Barta bounds for the even (0,0) level of charges 5 and 4 in a plane at R = 0.3

An electron in ℝ² has H = −½Δ − 5/r_A − 4/r_B in atomic units, with A and B fixed 0.3 apart. With ξ = (r_A+r_B)/0.3 and η = (r_B−r_A)/0.3, the even (0,0) state is f(ξ)g(η), where f has no node and g has no node. We enclose its energy E without any integral.

Bounds are rounded outwards (lower ones down, upper ones up). Gaps come from the printed bounds.

The atomic ψ = exp(−10r_A) has Hψ/ψ = −50 − 4/r_B, which has no floor. With both cusps, exp(−10r_A − 8r_B) has Hψ/ψ = −82 − 80cos θ, where AB subtends θ at the electron, so −162 ≤ E ≤ −2.

For E = −(200/9)p², 2r_Ar_B(H−E) acts on fg as the sum of
X = −(ξ²−1)∂² − ξ∂ + p²(ξ²−1) − 2.7ξ and Y = −(1−η²)∂² + η∂ + p²(1−η²) − 0.3η.
X's lowest eigenvalue α and Y's lowest β grow with p and cancel at this level, so α + β ≥ 0 at some p proves E ≥ −(200/9)p². By Barta's inequality they lie within the ranges of Xf/f and Yg/g for positive trial functions.

From below, take p = 1.75, t = (ξ−1)/(ξ+1) in [0,1), and f = (ξ+1)^(0.28) e^(−1.75ξ)h(t). Then Xf/f has the term (3.5×0.78 − 2.7)ξ ≥ 0.03, and the rest is −1.12 + 0.062t − [t(1−t)²h″ + (0.5 − 8.44t + 0.94t²)h′]/h. Put h = exp(∫v dt) with v = −0.01. That makes the rest
−1.115 − 0.023t + 0.01t² − 0.0001t³,
which runs from −1.115 at t = 0 to −1.128 at 1. Adding the ξ term's 0.03, α ≥ −1.10.
Put g = exp(∫v dη) with v = 0.6 + 1.28η − 0.35η² − 0.13η³. Then Yg/g = 3.063 − 0.3η − 3.063η² − (1−η²)(1.64 + 0.836η + 0.828η² − 1.052η³ − 0.210η⁴ + 0.091η⁵ + 0.017η⁶) + η(0.6 + 1.28η − 0.35η² − 0.13η³)
= 1.423 − 0.536η − 0.971η² + 1.538η³ + 0.909η⁴ − 1.143η⁵ − 0.227η⁶ + 0.091η⁷ + 0.017η⁸,
whose turning and end values are 1.200 at η = −1, 1.103 at −0.85, 1.480 at −0.20, 1.104 at 0.64, 1.127 at 0.88 and 1.100 at 1. So β ≥ 1.10, α + β ≥ 0, and E ≥ −(200/9)(1.75)² ≥ −68.1. Here and below, coefficients are shown rounded, but each step and value uses the exact ones.

From above, take p = 1.705, and f = (ξ+1)^(0.29) e^(−1.705ξ)h(t). Then Xf/f has the term (3.41×0.79 − 2.7)ξ ≤ −0.0061, and the rest is −1.1339 + 0.0609t − [t(1−t)²h″ + (0.5 − 8.24t + 0.92t²)h′]/h. Put h = exp(∫v dt) with v = −0.01. That makes the rest
−1.1289 − 0.0216t + 0.0094t² − 0.0001t³,
which runs from −1.1289 at t = 0 to −1.1412 at 1. Adding the ξ term's −0.0061, α ≤ −1.135.
Put g = exp(∫v dη) with v = 0.91 + 0.96η − 0.61η² + 0.16η³. Then Yg/g = 2.9070 − 0.3η − 2.9070η² − (1−η²)(1.7881 + 0.5272η + 0.2914η² − 0.88η³ + 0.6793η⁴ − 0.1952η⁵ + 0.0256η⁶) + η(0.91 + 0.96η − 0.61η² + 0.16η³)
= 1.1189 + 0.0828η − 0.4503η² + 0.7972η³ − 0.2279η⁴ − 0.6848η⁵ + 0.6537η⁶ − 0.1952η⁷ + 0.0256η⁸,
whose turning and end values are 1.1200 at η = −1, 0.7002 at −0.77, 1.1238 at 0.14, 1.1204 at 0.45, 1.1223 at 0.75 and 1.1200 at 1. So β ≤ 1.124, α + β ≤ −0.011, and E ≤ −(200/9)(1.705)² ≤ −64.6.

At p = 1.75, α's floor −1.10 becomes −1.09 without the coefficient −0.01. At p = 1.75, β's floor 1.10 becomes 0.50 without the coefficient 0.6, −0.18 without the coefficient 1.28, 0.70 without the coefficient −0.35 and 0.97 without the coefficient −0.13. A floor can rise here because the certificate's numbers were rounded. Without (ξ+1)^(0.28), Xf/f would fall like −0.95ξ and give no bound.

Tuning p and the polynomials in the two exponents, of the listed degrees in t and η, gives these bounds on E. It starts from a fit to the finite-difference results below. The slack is how far the floors lie under α and β at the true p.
degrees | lower | upper | gap/(−E) | slack under α, β | time
0, 0 | −201 | −37 | 249% | 0.004, 1 | 5 ms
0, 1 | −163 | −60 | 156% | 0.004, 1 | 40 ms
1, 2 | −73.5 | −56.5 | 26% | 4×10⁻⁵, 0.2 | 0.1 s
1, 3 | −68.6 | −64.5 | 6.2% | 4×10⁻⁵, 0.07 | 0.1 s
2, 4 | −67.4 | −65.1 | 3.5% | <10⁻⁶, 0.04 | 0.1 s
3, 6 | −66.10 | −65.75 | 0.53% | <10⁻⁶, 0.006 | 0.1 s
4, 8 | −65.919 | −65.888 | 0.047% | <10⁻⁶, 0.0004 | 0.1 s

Finite differences, uncertified, give E ≈ −65.9033 and α = −β ≈ −1.116. At degree 4, the best Yg/g touches its floor at −0.85 (weight 0.18), 0.63 (weight 0.40) and 1.00 (weight 0.42), the weights being the Lagrange multipliers of the search for the highest floor. As a distribution these have ⟨η⟩ = 0.52 and ⟨η²⟩ = 0.71, against the true 0.60 and 0.69.